Three spins coupled to three boson modes

X and Z are Pauli matrices, a string is a product of them, and a₁, a₂ and a₃ annihilate bosons. Enclose the lowest eigenvalue E₀ of
  (a) H = −X₁ − 2X₂ − X₃ + a₁†a₁ + (a₁ + a₁†)(2Z₁ + 2Z₂ + 2Z₃) + 2a₂†a₂ + (a₂ + a₂†)(−Z₁ + Z₃) + a₃†a₃ + (a₃ + a₃†)(Z₂ − Z₃)
  (b) H = −2X₁ − 2X₂ − X₃ + a₁†a₁ + (a₁ + a₁†)(2Z₁ + Z₂ + Z₃) + 4a₂†a₂ + (a₂ + a₂†)(−Z₁ + 2Z₃) + a₃†a₃ + (a₃ + a₃†)(Z₂ + 2Z₃)
  (c) H = −2X₁ − 3X₂ − 3X₃ + 2a₁†a₁ + (a₁ + a₁†)(Z₁ + 2Z₂ + 2Z₃) + 4a₂†a₂ + (a₂ + a₂†)(Z₁ + Z₃) + 2a₃†a₃ + (a₃ + a₃†)(Z₂ + 2Z₃)
  (d) H = −3X₁ − 3X₂ − X₃ + a₁†a₁ + (a₁ + a₁†)(Z₁ + Z₂ + Z₃) + 4a₂†a₂ + (a₂ + a₂†)(2Z₁ + Z₃) + a₃†a₃ + (a₃ + a₃†)(2Z₂ + 2Z₃)

Bounds are rounded outwards (lower ones down, upper ones up). Percentages come from the rounded numbers as printed.

(a) A mode of frequency ω that couples to a spin operator Q has ωa†a + (a + a†)Q = ω(a + Q/ω)†(a + Q/ω) − Q²/ω. The first term is nonnegative, and is dropped. Here Q²/ω is
  (2Z₁ + 2Z₂ + 2Z₃)²/1 = 12 + 8Z₁Z₂ + 8Z₁Z₃ + 8Z₂Z₃, for a₁
  (−Z₁ + Z₃)²/2 = 1 − Z₁Z₃, for a₂
  (Z₂ − Z₃)²/1 = 2 − 2Z₂Z₃, for a₃
so H ≥ −15 + K, with K = −X₁ − 2X₂ − X₃ − 8Z₁Z₂ − 7Z₁Z₃ − 6Z₂Z₃. On any set of mutually anticommuting strings P, Σ⟨P⟩² ≤ 1, because the operator Σ⟨P⟩P has the mean Σ⟨P⟩² and squares to that same number. These inequalities can be added with weights. The weighted sets
  4 × {X₁, Z₁Z₂}
  4 × {X₂, Z₁Z₂}
  2 × {X₁, Z₁Z₃}
  5 × {X₃, Z₁Z₃}
  6 × {X₂, Z₂Z₃}
add up to 6⟨X₁⟩² + 10⟨X₂⟩² + 5⟨X₃⟩² + 8⟨Z₁Z₂⟩² + 7⟨Z₁Z₃⟩² + 6⟨Z₂Z₃⟩² ≤ 21. By Cauchy–Schwarz, with each squared coupling divided by its coefficient in that sum,
  ⟨K⟩² ≤ 21·(1/6 + 4/10 + 1/5 + 64/8 + 49/7 + 36/6) = 4571/10,
so E₀ ≥ −36.3799.

For an upper bound, give the spins (⟨Z⟩, ⟨X⟩) = (1, 0), (1, 0), (1, 0), so that ⟨Q⟩ is 6 for a₁, 0 for a₂ and 0 for a₃. A coherent state with a = −⟨Q⟩/ω adds −⟨Q⟩²/ω, and ⟨H⟩ = −36.

Hence −36.3799 ≤ E₀ ≤ −36, a gap of 1.1% of the trial energy's depth below the mean over all spin states with no bosons (at 0).

(b) Here Q²/ω is
  (2Z₁ + Z₂ + Z₃)²/1 = 6 + 4Z₁Z₂ + 4Z₁Z₃ + 2Z₂Z₃, for a₁
  (−Z₁ + 2Z₃)²/4 = 5/4 − Z₁Z₃, for a₂
  (Z₂ + 2Z₃)²/1 = 5 + 4Z₂Z₃, for a₃
so H ≥ −49/4 + K, with K = −2X₁ − 2X₂ − X₃ − 4Z₁Z₂ − 3Z₁Z₃ − 6Z₂Z₃. The weighted sets
  4 × {X₁, Z₁Z₂}
  1 × {X₁, Z₁Z₃}
  2 × {X₃, Z₁Z₃}
  5 × {X₂, Z₂Z₃}
  1 × {X₃, Z₂Z₃}
add up to 5⟨X₁⟩² + 5⟨X₂⟩² + 3⟨X₃⟩² + 4⟨Z₁Z₂⟩² + 3⟨Z₁Z₃⟩² + 6⟨Z₂Z₃⟩² ≤ 13. By Cauchy–Schwarz,
  ⟨K⟩² ≤ 13·(4/5 + 4/5 + 1/3 + 16/4 + 9/3 + 36/6) = 2912/15,
so E₀ ≥ −26.1832.

For an upper bound, give the spins (⟨Z⟩, ⟨X⟩) = (1, 0), (0.96, 0.28), (1, 0), so that ⟨Q⟩ is 3.96 for a₁, 1 for a₂ and 2.96 for a₃. Then ⟨H⟩ = −2·0.28 − 15.6816 − 0.25 − 8.7616 = −25.2532.

Hence −26.1832 ≤ E₀ ≤ −25.2532, a gap of 3.7% of the trial energy's depth below the mean over all spin states with no bosons (at 0).

(c) Here Q²/ω is
  (Z₁ + 2Z₂ + 2Z₃)²/2 = 9/2 + 2Z₁Z₂ + 2Z₁Z₃ + 4Z₂Z₃, for a₁
  (Z₁ + Z₃)²/4 = 1/2 + (1/2)Z₁Z₃, for a₂
  (Z₂ + 2Z₃)²/2 = 5/2 + 2Z₂Z₃, for a₃
so H ≥ −15/2 + K, with K = −2X₁ − 3X₂ − 3X₃ − 2Z₁Z₂ − (5/2)Z₁Z₃ − 6Z₂Z₃. The weighted sets
  3 × {X₁, Z₁Z₂}
  1 × {X₁, Z₁Z₃}
  3 × {X₃, Z₁Z₃}
  6 × {X₂, Z₂Z₃}
  3 × {X₃, Z₂Z₃}
add up to 4⟨X₁⟩² + 6⟨X₂⟩² + 6⟨X₃⟩² + 3⟨Z₁Z₂⟩² + 4⟨Z₁Z₃⟩² + 9⟨Z₂Z₃⟩² ≤ 16. By Cauchy–Schwarz,
  ⟨K⟩² ≤ 16·(4/4 + 9/6 + 9/6 + 4/3 + (25/4)/4 + 36/9) = 523/3,
so E₀ ≥ −20.7036.

For an upper bound, give the spins (⟨Z⟩, ⟨X⟩) = (−0.96, 0.28), (−0.96, 0.28), (−0.96, 0.28), so that ⟨Q⟩ is −4.8 for a₁, −1.92 for a₂ and −2.88 for a₃. Then ⟨H⟩ = −2·0.28 − 3·0.28 − 3·0.28 − 0.5·23.04 − 0.25·3.6864 − 0.5·8.2944 = −18.8288.

Hence −20.7036 ≤ E₀ ≤ −18.8288, a gap of 10% of the trial energy's depth below the mean over all spin states with no bosons (at 0).

(d) Here Q²/ω is
  (Z₁ + Z₂ + Z₃)²/1 = 3 + 2Z₁Z₂ + 2Z₁Z₃ + 2Z₂Z₃, for a₁
  (2Z₁ + Z₃)²/4 = 5/4 + Z₁Z₃, for a₂
  (2Z₂ + 2Z₃)²/1 = 8 + 8Z₂Z₃, for a₃
so H ≥ −49/4 + K, with K = −3X₁ − 3X₂ − X₃ − 2Z₁Z₂ − 3Z₁Z₃ − 10Z₂Z₃. The weighted sets
  2 × {X₁, Z₁Z₂}
  3 × {X₁, Z₁Z₃}
  7 × {X₂, Z₂Z₃}
  2 × {X₃, Z₂Z₃}
add up to 5⟨X₁⟩² + 7⟨X₂⟩² + 2⟨X₃⟩² + 2⟨Z₁Z₂⟩² + 3⟨Z₁Z₃⟩² + 9⟨Z₂Z₃⟩² ≤ 14. By Cauchy–Schwarz,
  ⟨K⟩² ≤ 14·(9/5 + 9/7 + 1/2 + 4/2 + 9/3 + 100/9) = 12409/45,
so E₀ ≥ −28.8559.

For an upper bound, give the spins (⟨Z⟩, ⟨X⟩) = (−0.96, 0.28), (−1, 0), (−1, 0), so that ⟨Q⟩ is −2.96 for a₁, −2.92 for a₂ and −4 for a₃. Then ⟨H⟩ = −3·0.28 − 8.7616 − 0.25·8.5264 − 16 = −27.7332.

Hence −28.8559 ≤ E₀ ≤ −27.7332, a gap of 4.0% of the trial energy's depth below the mean over all spin states with no bosons (at 0).